Nucleation of superconductivity in a film in a reversing magnetic field

The linearized Ginzburg–Landau operator H = −∂²/∂x² + (−i∂/∂y − A(x))² acts in the continuum strip, with ∂ψ/∂x = 0 at x = 0 and ∂ψ/∂x = 0 at x = 3. The field B = A′ is 2 for 0 < x < 1 and −1 for 1 < x < 3, and A(0) = 0. Enclose E, the bottom of the spectrum.

Bounds are rounded outwards (lower ones down, upper ones up), and the least values of G and the parabolas' minima are rounded down. Gaps come from the printed numbers.

Here A = 2x and −x + 3 in turn. For ψ = e^(iky)f(x), the potential for f is (A − k)², with lowest level E(k).

From above, take f = 1 on 0 < x < 3. It has ∫f′² = 0.
x | ∫f² | ∫Af² | ∫A²f²
0 to 1 | 1 | 1 | 4/3
1 to 3 | 2 | 2 | 8/3
The best k is ⟨A⟩ ≈ 1.0000, with energy 0 + 1.3333 − 1.0000, so E ≤ 0.334.

At k = 1, for any continuous F, expanding ∫(f′ + Ff)² ≥ 0 bounds E(k) by the least of G = F′ − F² + (A − 1)².
x | F | G | least
0 to 0.25 | −0.08x | 0.92 − 4x + 3.9936x² | 0.169
0.25 to 0.5 | −0.07 + 0.2x | 1.1951 − 3.972x + 3.96x² | 0.199
0.5 to 0.75 | −0.07 + 0.2x | 1.1951 − 3.972x + 3.96x² | 0.199
0.75 to 1 | 0.14 − 0.08x | 0.9004 − 3.9776x + 3.9936x² | 0.163
1 to 1.25 | 0.46 − 0.4x | 3.3884 − 3.632x + 0.84x² | 0.160
1.25 to 1.5 | 0.06 − 0.08x | 3.9164 − 3.9904x + 0.9936x² | 0.166
1.5 to 1.75 | −0.24 + 0.12x | 4.0624 − 3.9424x + 0.9856x² | 0.181
1.75 to 2 | −0.38 + 0.2x | 4.0556 − 3.848x + 0.96x² | 0.199
2 to 2.25 | −0.38 + 0.2x | 4.0556 − 3.848x + 0.96x² | 0.199
2.25 to 2.5 | −0.2 + 0.12x | 4.08 − 3.952x + 0.9856x² | 0.177
2.5 to 2.75 | 0.3 − 0.08x | 3.83 − 3.952x + 0.9936x² | 0.160
2.75 to 3 | 1.07 − 0.36x | 2.4951 − 3.2296x + 0.8704x² | 0.196
The boundary terms have the right sign, as F(0) = 0 ≥ 0 and F(3) = −0.01 ≤ 0, so E(1) ≥ 0.160, against an uncertified estimate of 0.327.

A ranges from 0 to 2, and beyond those k the potential only rises. In between, E(k) − k² is a minimum of functions linear in k, so it's concave and lies above its chords. Fine step potentials bound E(k) at each node:
k | E(k) ≥ | parabola below E back to the last node (rounded) | its minimum
0 | 0.937 | – | –
0.8 | 0.351 | k² − 1.5325k + 0.9370 | 0.349 at 0.77
1 | 0.326 | k² − 1.9250k + 1.2510 | 0.324 at 0.96
1.2 | 0.353 | k² − 2.0650k + 1.3910 | 0.324 at 1.03
2 | 1.031 | k² − 2.3525k + 1.7360 | 0.353 at 1.2
The weakest stretch, 0.8 to 1, gives E ≥ 0.324.

Finite elements at k = 0.999 give E ≤ 0.32698. Adding nodes where the bound is weakest, with each E(k) bounded to five places:
nodes | weakest k | lower | gap/max abs(B) | seconds
2 | 0.98 | −0.02 | 0.17 | 0.07
4 | 1.15 | 0.305 | 0.011 | 0.1
7 | 0.99 | 0.32682 | 8.0e-5 | 0.2
With 7 nodes, the parabolas stay above the unrounded upper bound outside [0.96, 1.04], so any minimizing k lies there.

At k = 0.999, ⟨x⟩ ≈ 1.53, ⟨(A − k)²⟩ ≈ 0.320 and E″ ≈ 1.3, and the regions hold 0.3164 and 0.6836 of the state (uncertified).